Extending a lower bound as orbitals are added: 7 electrons in 6 orbitals of the methyleneamidogen radical with its C–H4 bond stretched to 2.85 Å

The methyleneamidogen radical (CH₂N, SMILES C=[N]), with its C–H4 bond stretched from 1.10 to 2.85 Å. Bond lengths in Å: C–N 1.21; C–H3 1.10. We keep 7 electrons in 6 localized ROHF/cc-pVDZ orbitals of the doublet, and freeze the other 8. Filled in the mean field: 1 = σ(C–H3), 2 = π(C–N), 3 = sp(N). Half filled: 4 = s(H4). Empty: 5 = π*(C–N), 6 = σ*(C–H3).

Let a_p and b_p remove an up and a down electron from orbital p, and E_pq = a_p†a_q + b_p†b_q. Then H = Σ h_pq E_pq + ½ Σ (pq|rs) (E_pq E_rs − δ_qr E_ps) is defined by these rounded integrals, with h_pq = h_qp and (pq|rs) = (qp|rs) = (rs|pq). Any others are set to zero. That can drop small repulsion integrals, apart from their mean field, which we add to h. With that and the rounding, this H is only a model of the active space. Energies are in millihartree.
h11 = −2900, h22 = −2763, h33 = −2919, h44 = −1485, h55 = −2569, h66 = −1984, h12 = 46, h13 = 29, h14 = 10, h15 = 39, h16 = −254, h23 = 17, h24 = 69, h25 = 92, h26 = 56, h34 = −1, h35 = −20, h36 = −7, h45 = −72, h46 = −1, h56 = −79
(11|11) = 683, (11|22) = 400, (11|33) = 250, (11|44) = 175, (11|55) = 390, (11|66) = 631, (22|22) = 498, (22|33) = 430, (22|44) = 182, (22|55) = 512, (22|66) = 383, (33|33) = 777, (33|44) = 137, (33|55) = 535, (33|66) = 247, (44|44) = 624, (44|55) = 175, (44|66) = 164, (55|55) = 571, (55|66) = 372, (66|66) = 647
(12|12) = 31, (15|15) = 30, (16|16) = 146, (23|23) = 31, (25|25) = 159, (26|26) = 22, (35|35) = 68, (56|56) = 16
(11|12) = −16, (11|14) = −14, (11|15) = −44, (11|16) = 33, (11|24) = −10, (11|25) = 102, (11|26) = 25, (11|35) = 10, (11|36) = −9, (11|56) = −13, (22|12) = 8, (22|15) = 9, (22|16) = 74, (22|24) = −20, (22|26) = −26, (22|45) = 13, (22|56) = −17, (33|12) = −14, (33|16) = 33, (33|24) = −26, (33|25) = −171, (33|26) = −27, (33|36) = 25, (33|45) = 27, (33|56) = −9, (44|12) = 16, (44|15) = 12, (44|16) = 15, (44|24) = 23, (44|25) = 29, (44|45) = −29, (55|15) = 10, (55|16) = 78, (55|24) = −24, (55|25) = −49, (55|26) = −26, (55|36) = 11, (55|45) = 19, (55|56) = −18, (66|12) = −24, (66|14) = −12, (66|15) = −42, (66|16) = −16, (66|24) = −10, (66|25) = 90, (66|26) = 25, (66|35) = 9, (66|36) = −10, (66|56) = −12
(12|15) = 27, (12|16) = 28, (12|25) = 24, (12|26) = 8, (12|56) = 10, (15|16) = 12, (15|35) = −9, (15|56) = 12, (16|25) = 35, (16|26) = −19, (16|56) = −19, (23|35) = −43, (24|25) = 8, (25|26) = 9, (25|36) = −8, (25|45) = −13, (26|56) = 14

We have numbered the empty orbitals roughly in order of falling occupation, from a preliminary diagonalization of the whole active space. We begin with orbitals 1 to 5, dropping every term of H that has another, and then bring back orbital 6. H, E₀, the operators and the sums over orbitals always refer to the orbitals kept so far.

E₀ is the lowest energy of this finite-basis H for 7 electrons with total spin 1/2. ⟨H⟩ is linear in the moments γ_pq = ⟨E_pq⟩ and Γ(pq|rs) = ⟨E_pq E_rs⟩ − δ_qr γ_ps, the spin-free one- and two-electron reduced density matrices (RDMs). As H is real, we can take the state to be real, with γ_pq = γ_qp and Γ(pq|rs) = Γ(rs|pq) = Γ(qp|sr). Minimizing ⟨H⟩ over all values of the moments that meet a chosen set of necessary conditions is a semidefinite program, and gives a lower bound (the variational 2-RDM method, or bootstrap).

Our operators are the excitations E_pq, the triplet excitations M_pq = √6 b_p†a_q, the singlet pairs S_pq = b_q a_p + b_p a_q, the triplet pairs T_pq = √6 a_q a_p, the hole pairs S† and T†, and c_p = √2 a_p and c†. The square roots only clear fractions. Averaging a state over all directions of its spin leaves γ and Γ unchanged, so we always do so, for trial states too. Then γ and Γ determine the averages of our operators' products. Normal ordering gives
⟨E_pq†E_rs⟩ = δ_pr γ_qs + Γ(qp|rs)
⟨M_pq†M_rs⟩ = 3δ_pr γ_qs − Γ(qp|rs) − 2Γ(qs|rp)
⟨T_pq†T_rs⟩ = Γ(pr|qs) − Γ(ps|qr)

The N-representability conditions that we impose are:
- Sum rules, two for the number of electrons and one for the total spin: Σ γ_pp = 7, Σ_r Γ(pq|rr) = 6γ_pq and Σ Γ(pq|qp) = −12.
- Box bounds: 0 ≤ γ_pp ≤ 2, 0 ≤ Γ(pp|qq) ≤ 4, and any other γ is within ±1 and Γ within ±2.
- ⟨A†A⟩ ≥ 0 for each single operator A above.
- The square O†O has ⟨O†O⟩ ≥ 0 for every real combination O of the operators in a chosen basis, so that their moment matrix ⟨A†B⟩ is positive semidefinite. It has a block for each type of operator, and the constant 1 counts as type E. Complete blocks give the P (S, T), Q (S†, T†) and G (E, M) conditions.

This H is small enough to diagonalize, so we do that first. To make a trial state, we take the main kets of the exact lowest state, and optimize and round their amplitudes. This trial state, which we don't normalize, gives an upper bound. In its kets, pq creates the singlet pair a_p†b_q† + a_q†b_p†, pp creates a_p†b_p†, and a lone p creates a_p†.
ψ = 50|11 22 33 4⟩ − 10|11 33 55 4⟩ − 3|11 22 55 4⟩ + |11 33 44 5⟩ − |11 33 55 2⟩ − |22 33 55 4⟩
Its energy is U ≈ −11543.021, and its correlation energy, counted from its first ket, is 36. The orbitals hold 2.00, 1.92, 1.99, 1.00 and 0.09 electrons. By the gap we mean U minus the lower bound, and by a gain or loss a rise or fall of the lower bound. We also solve with complete blocks beforehand, and use that bound and E₀ to judge our progress and decide when to stop.

We start with an empty basis. The bound is then −16067.

At each step we look for single operators or small groups that would rule out the current minimizer, and shortlist them, mainly by cheap estimates that use ψ. We try each candidate by solving again, and keep the one that raises the bound most per operator. Those that we show or work through are picked afterwards: the winner, and a sample that favours large gains and violations. Choices are made before rounding, and ties or very near ties are broken arbitrarily. Gains, losses and computed bounds follow from the rounded gaps, so a very small gain or loss shows as zero. Moments, matrix entries, weights and other diagnostics are each rounded from unrounded values, so they can disagree in the last digits, or show as zero when small. Numbers are computed in floating point unless they are called proved. Proved bounds are rounded outwards, and the windows between them come from the printed numbers, as do percentages. By the minimizer we mean the optimal moments, taken near their analytic centre if they aren't unique.

The dual solution is a certificate: it writes ⟨H⟩ as the bound plus nonnegative terms, such as weighted squares. A term's slack is its value in ψ, so the slacks add up to the gap and show where the bound, or ψ, falls short. In a tight certificate, an operator's square can therefore have a large weight only if the operator nearly annihilates ψ. A certificate's split into squares isn't unique, so squares that we quote in different places can come from different splits. In tables, O combines the new operators, and perhaps some already in the basis, so that its square has a negative average at the minimizer.

Step 1. The gap is 4524. We try 22 candidates, and show 8.
The off-diagonal moments that lower the minimizer's energy most, relative to ψ, are Γ(25|33) = 2 (0.00 in ψ; coefficient −342 in ⟨H⟩, counting every term with this moment), Γ(11|25) = −2 (0.00 in ψ; coefficient 204 in ⟨H⟩) and Γ(25|25) = −2 (−0.38 in ψ; coefficient 159 in ⟨H⟩).
add | O | ⟨O†O⟩ | in ψ | gain
E25, E33 | E25 − 0.4 E33 | −1.0 | 0.72 | 257
M11, M14, M15 | M11 + 0.9 M14 + 0.9 M15 | −40 | <0.1 | 354
M11, M15 | M11 + M15 | −18 | <0.1 | 262
M11, M25 | M11 − M25 | −12 | 0.2 | 162
M32, M35 | M32 + M35 | −14 | <0.1 | 612
S23, S35 | S35 − 0.8 S23 | −5.1 | 1.3 | 326
S12†, S15† | S12† + S15† | −7.3 | 0 | 198
S23†, S35† | S23† − S35† | −8.7 | 0 | 405
We keep M32 and M35. Since M32 puts an electron into the nearly full sp(N), it nearly annihilates ψ, and its square averages to only 0.021 there. The new certificate has M32 in the square of M35 + 0.91 M32, with weight 79, and its cross terms with M32 supply −290 of the coefficient −342 of Γ(25|33) in ⟨H⟩.

Steps 2 to 18, showing only what we keep:
step | gap | add | O | ⟨O†O⟩ | in ψ | gain
2 | 3912 | S22†, S25†, S33†, S55† | S22† + S33† − 0.9 S25† + 0.8 S55† | −37 | 1.1 | 935
3 | 2977 | S11† | S11† + S22† | −7.8 | 0.19 | 229
4 | 2748 | S12†, S15† | S11† − S15† − 0.9 S12† | −29 | <0.1 | 824
5 | 1924 | S45† | S22† + 0.9 S45† | −6.2 | 0.86 | 148
6 | 1776 | S44† | S44† − 0.9 S45† | −7.1 | 0.78 | 121
7 | 1655 | S24† | S24† + S44† | −12 | <0.1 | 233
8 | 1422 | T12†, T15† | T12† + T15† | −9.3 | 0 | 196
9 | 1226 | T25† | T12† + T25† | −10 | <0.1 | 97
10 | 1129 | M34 | M34 − 0.9 M35 | −9.4 | 0.03 | 73
11 | 1056 | E33, E44, E52 | E44 + E52 − 0.8 E33 | −6.6 | 2.3 | 281
12 | 775 | E12 | E12 + 0.7 E44 | −2.2 | 0.49 | 125
13 | 650 | E45 | E45 − 0.7 E44 | −1.7 | 0.52 | 87
14 | 563 | E25 | E25 + E45 | −2.7 | 0.11 | 74
15 | 489 | S14† | S11† − S14† | −12 | <0.1 | 69
16 | 420 | E15 | E15 + 0.8 E44 | −2.5 | 0.64 | 60
17 | 360 | E14 | E14 + E15 | −4.3 | <0.01 | 66
18 | 294.4 | E35 | E15 − E35 | −4.0 | 0.01 | 62.0

With 26 operators added, the gap is 232.4. We stop here to keep the program small. We try removing each operator in turn, and drop M34, which adds little. The gap is then 232.4.

The sum-of-squares certificate for the conditions that we chose, rounded to rational numbers and verified in exact arithmetic, proves E₀ ≥ −11775.5.

With the trial state, we have proved −11775.5 ≤ E₀ ≤ −11543.0, a window of 232.5, or 6.5 times ψ's correlation energy. Our earlier diagonalization gave E₀ ≈ −11543.7, so the lower bound is off by 231.8 and the upper by 0.7.

Now bring back orbital 6, σ*(C–H3). That can lower E₀, so the last lower bound need not hold.

As before, we first diagonalize H, solve with complete blocks, and make a trial state:
ψ = 200|11 22 33 4⟩ − 43|11 33 55 4⟩ − 17|22 33 66 4⟩ − 10|11 22 55 4⟩ − 9|11 33 56 4⟩ − 4|11 33 55 2⟩ − 4|16 25 33 4⟩ + 4|33 55 66 4⟩ − 3|11 25 33 4⟩ + 3|11 33 44 5⟩ − 3|11 33 66 4⟩ − 3|15 22 33 4⟩ − 3|22 33 55 4⟩ − 3|22 33 56 4⟩ + 2|12 33 55 4⟩ − 2|12 33 66 4⟩ − |11 22 56 4⟩ + |11 25 36 4⟩ − |13 22 55 4⟩ − |15 26 33 4⟩ + |15 33 66 4⟩ − |16 22 33 4⟩ + |22 55 66 4⟩
Its energy is U ≈ −11562.742, and its correlation energy, counted from its first ket, is 56. The orbitals hold 1.98, 1.90, 2.00, 1.00, 0.10 and 0.02 electrons.

With the basis that we have, the bound is −16289.

No operator in the basis acts on the new orbital yet. So for as long as box bounds account for over 30% of the gap, we try whole classes of operators that do, and keep the class that gains most per operator if it closes at least a fifth of the gap. The gap is 4726.
Slack in each block or other part of the certificate, leaving out any that rounds to zero: box bounds 4559, single operators 27, E 63, M 2, S† 73, T† 2.
Terms with most slack, taking at most one from each block: 202(2 + Γ(25|66)) has 403; 146(2 + Γ(16|16)) has 267; 266(1 − γ56) has 260.
Off the diagonal, the energy is lowered most by Γ(11|25) = −2 (−0.04 in ψ; coefficient 204 in ⟨H⟩), Γ(25|66) = −2 (0.00 in ψ; coefficient 180 in ⟨H⟩) and γ16 = 0.67 (−0.01 in ψ; coefficient −508 in ⟨H⟩).
add | gain
E16, E26, E36, E46, E56 | 1106
E16, E26, E36, E46, E56, E61, E62, E63, E64, E65, E66 | 3115
E61, E62, E63, E64, E65 | 936
M16, M26, M36, M46, M56 | 613
M16, M26, M36, M46, M56, M61, M62, M63, M64, M65, M66 | 1584
M61, M62, M63, M64, M65 | 123
S16, S26, S36, S46, S56, S66 | 806
S16†, S26†, S36†, S46†, S56†, S66† | 2213
T16, T26, T36, T46, T56 | 0
T16†, T26†, T36†, T46†, T56† | 189
We keep S16†, S26†, S36†, S46†, S56† and S66†.

The gap is 2513.
Terms with most slack: 183(2 + Γ(25|66)) has 365; 230(1 − γ56) has 225.
Off the diagonal, the energy is lowered most by Γ(11|25) = −2 (−0.04 in ψ; coefficient 204 in ⟨H⟩), Γ(25|66) = −2 (0.00 in ψ; coefficient 180 in ⟨H⟩) and Γ(16|55) = −2 (0.00 in ψ; coefficient 156 in ⟨H⟩).
add | gain
E16, E26, E36, E46, E56 | 909
E16, E26, E36, E46, E56, E61, E62, E63, E64, E65, E66 | 1700
E61, E62, E63, E64, E65 | 671
M16, M26, M36, M46, M56 | 553
M16, M26, M36, M46, M56, M61, M62, M63, M64, M65, M66 | 814
M61, M62, M63, M64, M65 | 49
S16, S26, S36, S46, S56, S66 | 210
T16, T26, T36, T46, T56 | 390
T16†, T26†, T36†, T46†, T56† | 550
We keep E16, E26, E36, E46 and E56.

The gap is 1604.
Off the diagonal, the energy is lowered most by Γ(11|25) = −2 (−0.04 in ψ; coefficient 204 in ⟨H⟩), Γ(25|66) = −2 (0.00 in ψ; coefficient 180 in ⟨H⟩), Γ(16|55) = −2 (0.00 in ψ; coefficient 156 in ⟨H⟩) and Γ(16|22) = −2 (−0.02 in ψ; coefficient 148 in ⟨H⟩).
add | gain
E61, E62, E63, E64, E65 | 188
E61, E62, E63, E64, E65, E66 | 791
M16, M26, M36, M46, M56 | 773
M16, M26, M36, M46, M56, M61, M62, M63, M64, M65, M66 | 854
M61, M62, M63, M64, M65 | 13
S16, S26, S36, S46, S56, S66 | 378
T16, T26, T36, T46, T56 | 228
T16†, T26†, T36†, T46†, T56† | 153
We keep M16, M26, M36, M46 and M56.

The gap is 831.
Slack by part: box bounds 309, single operators 27, E 172, M 8, S† 314, T† 1.
Terms with most slack: the square of E16 − 0.84 E33 + 0.72 E25 + 0.72 E56 + … with weight 54 has 153; the square of S56† − 0.84 S16† + 0.83 S66† + 0.58 S11† + … with weight 35 has 149.
Off the diagonal, the energy is lowered most by Γ(11|25) = −2 (−0.04 in ψ; coefficient 204 in ⟨H⟩), Γ(16|55) = −2 (0.00 in ψ; coefficient 156 in ⟨H⟩), Γ(16|22) = −2 (−0.02 in ψ; coefficient 148 in ⟨H⟩) and γ56 = 0.81 (0.02 in ψ; coefficient −158 in ⟨H⟩).
add | gain
E61, E62, E63, E64, E65 | 133
E61, E62, E63, E64, E65, E66 | 263
M61, M62, M63, M64, M65 | 25
M61, M62, M63, M64, M65, M66 | 81
S16, S26, S36, S46, S56, S66 | 76
T16, T26, T36, T46, T56 | 12
T16†, T26†, T36†, T46†, T56† | 117
We keep E61, E62, E63, E64, E65 and E66.

Step 1. The gap is 568. We try 30 candidates, and show 10.
Slack by part: box bounds 158, single operators 13, E 202, M 6, S† 187, T† 2.
Terms with most slack: the square of E16 + 0.84 E56 − 0.8 E33 + 0.73 E66 + … with weight 44 has 166; the square of S16† + 0.78 S26† − 0.73 S56† + 0.43 S25† + … with weight 51 has 83; 22(2 + Γ(36|55)) has 44.
Off the diagonal, the energy is lowered most by Γ(11|25) = −1.67 (−0.04 in ψ; coefficient 204 in ⟨H⟩), Γ(16|55) = −0.75 (0.00 in ψ; coefficient 156 in ⟨H⟩) and γ25 = −0.61 (−0.02 in ψ; coefficient 184 in ⟨H⟩).
add | O | ⟨O†O⟩ | in ψ | gain
E11 | E36 − 0.9 E11 + 0.7 E33 | −4.2 | 0.18 | 276
E22 | E22 + 0.9 E25 + 0.8 E16 − 0.8 E33 − 0.7 E35 | −3.3 | 0.37 | 91
E51 | E35 − 0.8 E51 | −1.8 | 1.2 | 36
M15, M53 | M15 + 0.7 M53 | −6.4 | 2.8 | 67
M45 | M45 − 0.8 M46 | −2.4 | 0.12 | 58
M51 | M35 + 0.9 M51 | −7.4 | 4.5 | 40
M65 | M65 − 0.9 M35 | −4.9 | 0.30 | 38
S13, S55 | S55 − 0.8 S13 | −5.4 | 1.4 | 35
S13† | S13† − 0.9 S55† | −5.7 | 3.0 | 30
T35, T56 | T56 − 0.9 T35 | −3.1 | 0.24 | 32
We keep E11, which counts the electrons in σ(C–H3). The sum E11 + E66 counts the electrons in σ(C–H3) and σ*(C–H3) together, and that number fluctuates much less than its parts: its variance is 0.0069 in ψ, against 0.033 for E11 alone. The new certificate has E11 in the square of E11 − 0.98 E33 + 0.85 E66 + 0.54 E25 + 0.29 E52 + …, with weight 65, and its cross terms with E11 supply 109 of the coefficient 204 of Γ(11|25) in ⟨H⟩.

Step 2. The gap is 291.6. We try 30 candidates, and show 8.
(a) The minimizer has Γ(36|55) = −2 (0.00 in ψ; coefficient 22 in ⟨H⟩). For A = T35, B = T56 and C = T36,
⟨A†A⟩ = Γ(33|55) − Γ(35|53) = 0.23
⟨A†B⟩ = Γ(35|56) − Γ(36|55) = 1.78, ⟨B†B⟩ = Γ(55|66) − Γ(56|65) = 0
⟨A†C⟩ = Γ(33|56) − Γ(35|63) = 1.03, ⟨B†C⟩ = Γ(35|66) − Γ(36|65) = −0.01, ⟨C†C⟩ = Γ(33|66) − Γ(36|63) = 0.34
So O = A − 0.9B − 0.5C has ⟨O†O⟩ = −3.9, against 0.24 in ψ.
Adding T35, T36 and T56 gains 67.4.
(b) The minimizer has Γ(36|55) = −2 (0.00 in ψ; coefficient 22 in ⟨H⟩), γ33 = 1.69, γ36 = −0.01, γ66 = 0.18, Γ(33|55) = 0.15, Γ(35|53) = −0.08, Γ(35|56) = −0.22, Γ(55|66) = 0.17 and Γ(56|65) = 0.17. For O = M56 − 0.6 M53,
⟨O†O⟩ = [3γ66 − 2Γ(55|66) − Γ(56|65)] + 0.36[3γ33 − 2Γ(33|55) − Γ(35|53)] − 1.2[3γ36 − Γ(35|56) − 2Γ(36|55)] = 0.03 + 1.75 − 5.03 = −3.25, against 2.1 in ψ.
Adding M53 gains 48.2.
(c) The minimizer has γ55 = 0.39, Γ(36|63) = −0.11 and Γ(55|55) = 0. For O = E36 + 0.9 E55,
⟨O†O⟩ = [γ66 + Γ(36|63)] + 0.81[γ55 + Γ(55|55)] + 1.8Γ(36|55) = 0.07 + 0.32 − 3.60 = −3.21, against 0.16 in ψ.
Adding E55 gains 165.0.
Gains from other candidates: E51 → 31.1; M23 → 21.9; M55 → 35.8; M66 → 23.3; S35 and S55 → 1.7.
We keep E55, which counts the electrons in π*(C–N).

Step 3. The gap is 126.6. We try 29 candidates, and show 8.
Slack by part: box bounds 41, single operators 2, E 46, M 2, S† 35, T† 1.
(a) The minimizer has Γ(15|35) = 2 (0.01 in ψ; coefficient −18 in ⟨H⟩), γ11 = 1.90, γ55 = 0.35, Γ(11|55) = 0.52, Γ(15|51) = −0.24, Γ(33|55) = 0.44 and Γ(35|53) = −0.27. For O = M35 + 0.7 M51,
⟨O†O⟩ = [3γ55 − 2Γ(33|55) − Γ(35|53)] + 0.49[3γ11 − 2Γ(11|55) − Γ(15|51)] − 4.2Γ(15|35) = 0.44 + 2.40 − 8.40 = −5.56, against 2.7 in ψ.
Adding M51 gains 27.6.
(b) The minimizer has γ33 = 1.82. For O = E15 − 0.7 E53,
⟨O†O⟩ = [γ55 + Γ(15|51)] + 0.49[γ33 + Γ(35|53)] − 1.4Γ(15|35) = 0.11 + 0.76 − 2.80 = −1.93, against 0.92 in ψ.
Adding E53 gains 35.7.
Gains from other candidates: E22 and E53 → 60.9; S13 and S55 → 26.4; S13† → 33.7; T15 and T16 → 29.6; T26† → 3.3; T36† → 2.2.
We keep E53, which moves an electron from sp(N) to π*(C–N).

If a square averages to −v at the minimizer, forcing it up to zero should raise the bound by about kv²/2, where k is its stiffness. A new operator often gains more than that, since it allows other squares too. One extra solve gives the stiffness of every square: 1/k = gᵀ(∇²Φ)⁻¹g, where g is the gradient of that average with respect to the independent moments, and Φ = −μ Σ log det is the interior-point solver's barrier, summed over the blocks and scalar inequalities, at the central path's point with μ = gap/200. These estimates can be a poor guide, so we leave them out at steps where box bounds account for much of the gap.

Step 4. The gap is 90.9. We try 30 candidates, and show 9.
Terms with most slack: the square of E56 + E65 − 0.8 E66 + 0.67 E16 + … with weight 26 has 18; the square of S11† − 0.83 S16† + 0.44 S22† + 0.38 S36† + … with weight 44 has 16.
Off the diagonal, the energy is lowered most by γ24 = −0.33 (0.00 in ψ; coefficient 138 in ⟨H⟩), γ56 = 0.27 (0.02 in ψ; coefficient −158 in ⟨H⟩) and Γ(23|35) = 0.48 (0.02 in ψ; coefficient −86 in ⟨H⟩).
add | lowest eigenvector of the enlarged matrix | eigenvalue −v | eigenvector's square in ψ | k | kv²/2 | gain
1 | 0.6 E35 + 0.2 E53 + 0.2 E11 − 0.7 + … | −0.36 | 0.085 | 180 | 12 | 25.2
E22 | 0.6 E22 − 0.6 E35 − 0.4 E53 − 0.2 E11 + … | −2.4 | 0.37 | 3.8 | 11 | 25.2
E24 | 0.7 E24 + 0.4 E11 − 0.4 E33 + 0.1 E25 + … | −0.79 | 0.075 | 9.0 | 2.8 | 7.5
E51 | 0.8 E35 − 0.3 E25 − 0.2 E51 − 0.2 E55 + … | −0.063 | 0.10 | 840 | 1.7 | 2.9
M52 | 0.8 M32 + 0.5 M52 + 0.2 M35 + 0.08 M26 + … | −2.0 | 1.4 | 0.29 | 0.6 | 3.0
M55 | 0.7 M56 − 0.7 M55 + 0.2 M36 + 0.1 M32 + … | −1.1 | 0.02 | 8.3 | 5.0 | 26.0
T15, T16 | 0.8 T16 − 0.5 T15 | −0.50 | 0.041 | 180 | 23 | 32.1
T23† | 0.7 T23† − 0.7 T25† + 0.2 T12† − 0.03 T15† | −1.4 | 0.01 | 0.21 | 0.2 | 0.0
T36† | 0.8 T12† − 0.6 T36† − 0.1 T15† − 0.09 T25† | −0.36 | 0.008 | 17 | 1.1 | 2.1
We keep M55, which flips the spin in π*(C–N). The new certificate has M55 in the square of M56 − 0.64 M55 + 0.13 M26 + 0.11 M16 + …, with weight 34, and its cross terms with M55 supply −131 of the coefficient −158 of γ56 in ⟨H⟩.

Steps 5 to 15, showing only what we keep:
step | gap | add | O | ⟨O†O⟩ | in ψ | gain
5 | 64.9 | 1 | E35 + 0.5 E11 − 0.9 | −0.50 | 0.022 | 20.0
6 | 44.9 | E32 | E35 − 0.9 E32 | −0.39 | 0.009 | 7.3
7 | 37.6 | M22 | M22 − 0.8 M32 | −0.25 | 0.018 | 3.5
8 | 34.1 | E24 | E24 + 0.8 E11 − 0.6 E33 | −0.61 | 0.23 | 3.9
9 | 30.2 | M61 | M16 − 0.5 M26 − 0.2 M61 | −0.078 | 0.076 | 3.3
10 | 26.86 | M66 | M66 − 0.7 M26 + 0.5 M55 | −0.10 | 0.021 | 3.88
11 | 22.98 | E54 | E25 − 0.3 E54 + 0.2 E52 | −0.050 | 0.083 | 3.51
12 | 19.47 | E51 | E35 − 0.2 E51 | −0.038 | 0.077 | 3.70
13 | 15.77 | M65 | M66 − 0.3 M65 | −0.033 | 0.0071 | 1.28
14 | 14.49 | M53 | M35 − 0.5 M26 − 0.1 M53 | −0.047 | 0.019 | 1.17
15 | 13.32 | M62 | M16 − 0.6 M26 + 0.2 M65 − 0.1 M61 + 0.07 M62 | −0.020 | 0.027 | 1.01

With 37 operators added, the gap is 12.31. We stop here to keep the program small. We try removing each operator in turn, and drop T15†, which adds little. The gap is then 12.44.

The sum-of-squares certificate for the conditions that we chose, rounded to rational numbers and verified in exact arithmetic, proves E₀ ≥ −11575.18. These are some of its main squares:
weight | operator | slack
271 | E66 + 0.81 E11 + 0.34 E25 − 1.2 + … | 0.9
167 | E25 − 0.49 E33 + 0.34 E16 + 0.82 + … | 1.4
121 | M16 − 0.27 M26 + 0.13 M66 − 0.12 M36 + … | 0.3
89 | S11† + 0.17 S12† + 0.15 S25† + 0.12 S26† + … | 0.7
60 | S22† + 0.24 S55† + 0.13 S33† + 0.12 S25† + … | 0.4
The sum E11 + E66 counts the electrons in σ(C–H3) and σ*(C–H3) together, and that number fluctuates much less than its parts: its variance is 0.0069 in ψ, against 0.036 for E66 alone.
Since M16 puts an electron into the nearly full σ(C–H3), it nearly annihilates ψ, and its square averages to only 0.045 there.
To see why S22† and S55† go together, note that S22†|11 33 55 4⟩ = S55†|11 22 33 4⟩. These kets have amplitudes −43 and 200 in ψ, so they cancel in S22† + 0.21 S55†. Its square averages to 0.017 in ψ, against 0.19 for S22† alone.

With the trial state, we have proved −11575.18 ≤ E₀ ≤ −11562.74, a window of 12.44, or 22% of ψ's correlation energy. Our earlier diagonalization gave E₀ ≈ −11563.10, so the lower bound is off by 12.08 and the upper by 0.36.

Here is a summary, with the gaps that complete blocks would leave, alone and with the T1 and T2 conditions (⟨O†O + OO†⟩ ≥ 0 for every cubic O):
orbitals | operators kept | gap | with P, Q and G | with T1 and T2 too
5 | 25 | 232.4 | 0.795 | 0.638
6 | 61 | 12.44 | 2.439 | 0.436